Moment hierarchy for the spin-1/2 XY model on the Kekulé honeycomb lattice, J = (0.5, 1)

Spins 1/2 with Pauli matrices X, Y, Z sit on the infinite Kekulé honeycomb lattice. Its 2D cell has six sites (A1 to A6), and A6(0,−1) is A6 shifted by (0,−1) cells. Each cell's nine bonds form two symmetry classes:
class 1, J₁ = 0.5: A1–A2, A1–A4, A2–A3, A3–A6, A4–A5, A5–A6 (making hexagons)
class 2, J₂ = 1: A1–A6(0,−1), A2–A5(1,−1), A3–A4(1,0) (making dimers)
H = Σ J (XᵢXⱼ + YᵢYⱼ) counts each bond once. Bound the ground-state energy per site, e.

Bounds and proved ranges are rounded outwards (lower ends down, upper ends up), and a tiny safety margin can shift even round values. Gaps and percentages come from the printed numbers.

Let t₁, t₂ be the means of ⟨XX + YY⟩ over each class. Then e = 0.5 t₁ + 0.5 t₂. Averaged over spin rotations about z, a bond has ⟨XX⟩ = ⟨YY⟩ = t/2. Squares give a first bound. Products are symmetrized, so that anticommuting strings cancel, and a string outside H is bounded by ±1.
Call A1 site 0 and A2, A4, A6(0,−1) sites 1 to 3, with T₁ = X₀X₁+X₀X₂+Y₀Y₁+Y₀Y₂ and T₂ = X₀X₃+Y₀Y₃. For V = 3.3 + 0.5 T₁ + T₂,
  0 ≤ V² = 10.89 + 3.3 T₁ + 6.6 T₂ + 0.25 T₁² + T₁T₂ + T₂².
On average T₁ = 2t₁, T₂ = t₂, T₁² ≤ 12, T₁T₂ ≤ 4 and T₂² ≤ 4, so 6.6 t₁ + 6.6 t₂ ≥ −21.89.
Multiplying by 5/66 gives e ≥ −1.6584.

Any state bounds e from above. These repeat a unit along the given cell vectors, perhaps with commuting or disjoint gates on top, so that interval arithmetic can evaluate them on the infinite lattice.
optimized unit | repeated by | e ≤
six unentangled spins | (1,0) (0,1) | −1 + 10⁻⁶
six spins with 9 commuting gates exp(−iθSᶻSᶻ), one a bond, in local axes | (1,0) (0,1) | −1.1541
one 14-site and one 10-site cluster | (2,−2) (1,1) | −1.1554
one 16-site and one 8-site cluster joined by four 4-site, two 3-site and one 2-site gate | (2,−4) (1,0) | −1.1728

The matrix ⟨P†Q⟩ over any list of operators is positive semidefinite in every state. A ground state averaged over symmetries keeps its energy, so entries can be equated under translations and 12 point operations, and many vanish or coincide by spin symmetries and time reversal. Optimizing over the remaining entries, or moments, is a semidefinite program, whose dual certificate is verified in interval arithmetic. The list is centred on A1, with 1 included, and reach is the sum of an operator's sites' distances from the centre, in bonds. For example, with A1, A2, A6(0,−1), A4 as sites 0 to 3, the matrix's real part includes
P \ Q | X₀ | X₁ | X₂ | iZ₀Y₂ | iZ₀Y₃
X₀ | 1 | (1/2)t₁ | (1/2)t₂ | (1/2)t₂ | (1/2)t₁
X₁ | (1/2)t₁ | 1 | ⟨X₁X₂⟩ | 0 | 0
X₂ | (1/2)t₂ | ⟨X₁X₂⟩ | 1 | −⟨Z₀Z₂⟩ | 0
iZ₀Y₂ | (1/2)t₂ | 0 | −⟨Z₀Z₂⟩ | 1 | ⟨X₁X₂⟩
iZ₀Y₃ | (1/2)t₁ | 0 | 0 | ⟨X₁X₂⟩ | 1

rung | operators added (how many) | moments | e ≥ | relative gap to −1.1728 | uncertified t₁, t₂ | seconds
1 | X, Y, Z to reach 1 (12); H's own bond strings to reach 1 (6) | 8 | −1.4143 | 21% | −1.41, −1.41 | <0.1
2 | X, Y, Z to reach 5 (138); H's own bond strings to reach 5 (42) | 174 | −1.4143 | 21% | −1.41, −1.42 | 0.1
3 | other Pauli strings on bonds to reach 5 (147) | 423 | −1.2276 | 4.7% | −0.97, −1.49 | 0.4
4 | products of spins two steps apart to reach 2 (81) | 865 | −1.2162 | 3.7% | −0.94, −1.49 | 1
5 | three-spin products to reach 2 (81) | 1351 | −1.2106 | 3.2% | −0.92, −1.50 | 2
6 | X, Y, Z to reach 8 (327); H's own bond strings to reach 9 (114); other Pauli strings on bonds to reach 11 (567); products of spins two steps apart to reach 4 (243); three-spin products to reach 5 (324) | 6955 | −1.1993 | 2.3% | −0.89, −1.51 | 99
Three-spin products live on connected triples.

Starting from rung 5's −1.2106, each group of operators is either dropped or extended by one shell, and the extensions' gains were used to choose rung 6:
operators | e ≥ if dropped | next reach (how many) | moments | e ≥ if extended
X, Y, Z | −1.2383 | 6 (192) | 1692 | −1.2091
H's own bond strings | −1.2106 | 7 (72) | 1516 | −1.2105
other Pauli strings on bonds | −1.2306 | 7 (252) | 1789 | −1.2083
products of spins two steps apart | −1.2168 | 4 (243) | 2267 | −1.2079
three-spin products | −1.2162 | 3 (243) | 1582 | −1.2080
Dropping X, Y, Z costs most, 0.0277 or 73% of that rung's gap.

Rung 6 raises the −1.6584 worked out above to −1.1993, with a separate certificate that isn't printed. So −1.1993 ≤ e ≤ −1.1728, which is 0.1728 to 0.1993 below the unentangled state's −1. Quantum Monte Carlo on 864 sites at temperature 1/10 gives an uncertified −1.1824 ± 0.0004, 64% of the way from the lower bound to the upper. Minimizing and maximizing a mean under rung 5 and e ≤ −1.1728 bounds it too.
symmetry-averaged mean | rung 6, uncertified | best trial state | proved range
t₁ | −0.889 | −0.874 | −1.153 to −0.567
t₂ | −1.509 | −1.472 | −1.778 to −1.192
XX on A1–A3 (2 steps) | 0.337 | not run | 0.097 to 0.498
XX on A1–A3(−1,0) (2 steps) | 0.392 | not run | 0.248 to 0.496
XX on A1–A6 (3 steps) | −0.328 | not run | −0.548 to 0.021
XX on A1–A2(−1,0) (3 steps) | −0.380 | not run | −0.517 to −0.212
XX on A1–A1(1,0) (4 steps) | 0.327 | not run | not run

At other values of J₁, rung 5 and a state with commuting gates, its repeating unit and angles chosen afresh for each row, give these bounds, beside the rung's uncertified means:
J₁ | e ≥ | e ≤ | relative gap | t₁ | t₂ | XX on A1–A3
−0.1 | −1.0048 | −0.9999 | 0.49% | 0.09 | −1.99 | 0.004
0.1 | −1.0053 | −0.9999 | 0.54% | −0.11 | −1.99 | 0.01
0.3 | −1.0598 | −1.0133 | 4.6% | −0.51 | −1.81 | 0.14
0.7 | −1.4121 | −1.3483 | 4.7% | −1.07 | −1.33 | 0.41
0.9 | −1.6342 | −1.5618 | 4.6% | −1.14 | −1.21 | 0.43
1.3 | −2.1071 | −2.0127 | 4.7% | −1.21 | −1.06 | 0.45